Casimir bounds for Mn₁₃ as a 13-site fragment of the kagome lattice

Sites 1…6, 11, 12, 13 are Mn²⁺ (s = 5/2); sites 7, 8, 9, 10 are Mn³⁺ (s = 2). H = Σ J Sᵢ·Sⱼ over 18 bonds (model values, cm⁻¹):
J = 10 on 7–8, 8–9, 9–10
J = 6 on 4–8, 4–9, 7–12, 8–12, 9–13, 10–13
J = 3 on 1–2, 1–4, 2–4, 3–6, 5–11
J = 2 on 3–7, 5–10, 6–7, 10–11
Bound E₀, the lowest of its 6.3×10⁹ energies, by splitting H into solvable pieces.

Bounds are rounded outwards (lower ones down, upper ones up). Gaps, the slack and its shares come from the printed numbers.

If H is a sum of pieces, E₀ is at least the sum of their lowest eigenvalues. S(A) sums the spins on the sites A, so S(A)² = Σ s(s+1) + 2Σ Sᵢ·Sⱼ. Two such spins of sizes a and b, coupled to c (written a ⊗ b → c), have S(A)·S(B) = [c(c+1) − a(a+1) − b(b+1)]/2. Images are under the 16 symmetries generated by (1 2), (5 11) and (3 5)(6 11)(7 10)(8 9)(12 13).

Minimizing each bond, E₀ ≥ −5×3×(5/2)×(5/2 + 1) − 4×2×2×(5/2 + 1) − 6×6×2×(5/2 + 1) − 3×10×2×(2 + 1) = −619.25. That would need S₄·S(1,2,8,9) = −2×8.75 − 2×7 = −31.5, below its minimum −25.

A star is a site with some of its neighbours. A linear program shares the couplings among stars:
  S₄·S(1,2,8,9) ≥ −(5/2)×(9 + 1) = −25
  2 S₇·S(3,6,8,12) ≥ −2×2×(19/2 + 1) = −42; likewise S₁₀·S(5,9,11,13)
  5 S₈·S(4,7,9,12) ≥ −5×2×(9 + 1) = −100; likewise S₉·S(4,8,10,13)
  1.5 S₁·S(2,4) ≥ −1.5×(5/2)×(5 + 1) = −22.5; likewise S₂·S(1,4)
  0.5 S₄·S(1,2) ≥ −0.5×(5/2)×(5 + 1) = −7.5
  3 S₇·S(8,12) ≥ −3×2×(9/2 + 1) = −33; likewise S₁₀·S(9,13)
  S₁₂·S(7,8) ≥ −(5/2)×(4 + 1) = −12.5; likewise S₁₃·S(9,10)
  3 S₃·S₆ ≥ −3×(5/2)×(5/2 + 1) = −26.25; likewise S₅·S₁₁
Pairs in several pieces get their full J: 2×1.5 = 3 on 1–2; 1.5 + 1 + 0.5 = 3 on 1–4; 5 + 1 = 6 on 4–8, 8–12; 5 + 3 + 2 = 10 on 7–8; 3 + 2 + 1 = 6 on 7–12; 2×5 = 10 on 8–9 (and pairs equivalent by symmetry). So E₀ ≥ −25 − 2×42 − 2×100 − 2×22.5 − 7.5 − 2×33 − 2×12.5 − 2×26.25 = −505. No weights do better: ⟨Sᵢ·Sⱼ⟩ = −7.5 on 1–2, 1–4, 2–4; −8.75 on 3–6, 5–11; −5 on 3–7, 4–8, 4–9, 5–10, 6–7, 10–11; −4 on 7–8, 9–10; −7 on 7–12, 10–13; −5.5 on 8–9, 8–12, 9–13 obeys all such inequalities at this energy. But it makes S(1,2,4)² = 26.25 + 2×(−3×7.5) = −18.75, below its minimum 0.75.

Adding triangles:
  1.5 S(1,2,4)² ≥ 1.5×(1/2)×(3/2) = 1.125
  S(3,6,7)² ≥ 0; likewise S(5,10,11)²
  3 S(4,8,9)² ≥ 3×(1/2)×(3/2) = 2.25
  3 S(7,8,12)² ≥ 3×(1/2)×(3/2) = 2.25; likewise S(9,10,13)²
  2 S₈·S(7,9) ≥ −2×2×(4 + 1) = −20; likewise S₉·S(8,10)
  S₃·S₆ ≥ −(5/2)×(5/2 + 1) = −8.75; likewise S₅·S₁₁
  2 S₇·S₈ ≥ −2×2×(2 + 1) = −12; likewise S₉·S₁₀
Pairs in several pieces get their full J: 2 + 1 = 3 on 3–6; 6 + 2×2 = 10 on 7–8, 8–9 (and pairs equivalent by symmetry). Subtract the squares' s(s+1) terms, 17.5×8.75 + 20×6 = 273.125. So E₀ ≥ 1.125 + 2.25 + 2×2.25 − 2×20 − 2×8.75 − 2×12 − 273.125 = −346.75.

S(A)², S(B)² and S(A)·S(B) commute, so mixed pieces are solvable too, bonded or not:
  1.5 S(1,2,4)² ≥ 1.5×(1/2)×(3/2) = 1.125
  6 S₄·S(8,9) + 5 S(8,9)² is least at 5/2 ⊗ 2 → 1/2: 6×(−7) + 5×6 = −12
  2 S₇·S(3,6) + 1.5 S(3,6)² is least at 2 ⊗ 2 → 0: 2×(−6) + 1.5×6 = −3 [2 images]
  6 S₁₂·S(7,8) + 5 S(7,8)² is least at 5/2 ⊗ 2 → 1/2: 6×(−7) + 5×6 = −12 [2 images]
Subtract the squares' s(s+1) terms, 10.5×8.75 + 30×6 = 271.875. So E₀ ≥ 1.125 − 12 − 2×3 − 2×12 − 271.875 = −312.75.

Any state's mean energy bounds E₀ from above. A collinear state with 2, 3, 5, 7, 9 down frustrates 1–4, 3–7, 4–8, 8–12, 10–11, 10–13 and gives −3×40 − 3×30 − 4×18.75 − 2×10 + 2×10 + 18.75 + 3×30 = −176.25. In a coupled state Sᵢ acts as gᵢS(A) (projection theorem), with g = 1 at first. Joining A to B adds the energy K times the product S(A)·S(B), where K = Σ J gᵢgⱼ over the bonds between them:
  S₃ with S₆, 5/2 ⊗ 5/2 → 0: product (0 − 8.75 − 8.75)/2 = −8.75, K = 3, energy −26.25.
  S₅ with S₁₁, 5/2 ⊗ 5/2 → 0: product (0 − 8.75 − 8.75)/2 = −8.75, K = 3, energy −26.25.
  S₁ with S₂, 5/2 ⊗ 5/2 → 2: product (6 − 8.75 − 8.75)/2 = −5.75, K = 3, energy −17.25; g scales by 1/2 and 1/2.
  S(1,2) with S₄, 2 ⊗ 5/2 → 1/2: product (0.75 − 6 − 8.75)/2 = −7, K = 2×3×(1/2) = 3, energy −21; g scales by (6 − 7)/0.75 = −4/3 and 7/3.
  S(1,2,4) with S₈, 1/2 ⊗ 2 → 3/2: product (3.75 − 0.75 − 6)/2 = −1.5, K = 6×(7/3) = 14, energy −21; g scales by (0.75 − 1.5)/3.75 = −1/5 and 6/5.
  S₁₀ with S₁₃, 2 ⊗ 5/2 → 5/2: product (8.75 − 6 − 8.75)/2 = −3, K = 6, energy −18; g scales by (6 − 3)/8.75 = 12/35 and 23/35.
  S(1,2,4,8) with S(10,13), 3/2 ⊗ 5/2 → 4: product (20 − 3.75 − 8.75)/2 = 3.75, K = 0, energy 0; g scales by (3.75 + 3.75)/20 = 3/8 and 5/8.
  S(1,2,4,8,10,13) with S₉, 4 ⊗ 2 → 2: product (6 − 20 − 6)/2 = −10, K = 6×(−7/40) + 10×(9/20) + 10×(3/14) + 6×(23/56) = 282/35, energy −564/7; g scales by (20 − 10)/6 = 5/3 and −2/3.
  S(1,2,4,8,9,10,13) with S₇, 2 ⊗ 2 → 2: product (6 − 6 − 6)/2 = −3, K = 10×(3/4) = 7.5, energy −22.5; g scales by 1/2 and 1/2.
  S(1,2,4,7,8,9,10,13) with S₁₂, 2 ⊗ 5/2 → 1/2: product (0.75 − 6 − 8.75)/2 = −7, K = 6×(1/2) + 6×(3/8) = 5.25, energy −36.75.
So E₀ ≤ −2×26.25 − 17.25 − 2×21 − 18 − 564/7 − 22.5 − 36.75 = −1887/7, with S = 1/2 carried by S(1,2,4,7,8,9,10,12,13).

method | certified E₀ | relative gap to −282.68
18 bonds | ≥ −619.25 | 119%
+ 63 stars | ≥ −505.00 | 79%
+ 6 triangles | ≥ −346.75 | 23%
6 pieces as above | ≥ −312.75 | 11%
best mixed pieces found on pairs, ≤ 6 connected sites, stars or bicliques (0.5 s) | ≥ −311.60 | 10%
SDP, ⟨O†O⟩ ≥ 0 for O linear in the spins (27 moments, <0.1 s) | ≥ −327.13 | 16%
SDP, O quadratic (708 moments, 0.8 s) | ≥ −291.23 | 3.0%
collinear | ≤ −176.25 | 38%
coupled | ≤ −269.57 | 4.6%
matrix-product state (80 multiplets kept, S = 1/2, 7 s) | ≤ −282.68 | 0

Uncertified ⟨Sᵢ·Sⱼ⟩, averaged over images, in the matrix-product state (coupled state in brackets): −5.75 (−5.75) on 1–2, −3.31 (−3.50) on 1–4, −8.25 (−8.75) on 3–6, −0.54 (0.00) on 3–7, −2.15 (−0.88) on 4–8, −3.37 (−2.20) on 7–8, −3.34 (−3.25) on 7–12, −3.28 (−4.50) on 8–9, −2.15 (−3.37) on 8–12. The last split's slack, −282.68 + 312.75 = 30.07, divides among its pieces by how far their means in that state (from unrounded correlations) exceed their minima:
piece | mean | minimum | share with images
6 S₄·S(8,9) + 5 S(8,9)² | 1.4 | −12 | 45%
6 S₁₂·S(7,8) + 5 S(7,8)² | −6.6 | −12 | 36%
2 S₇·S(3,6) + 1.5 S(3,6)² | −0.66 | −3 | 16%
1.5 S(1,2,4)² | 2.3 | 1.125 | 4%
Rounding makes the shares total 101%.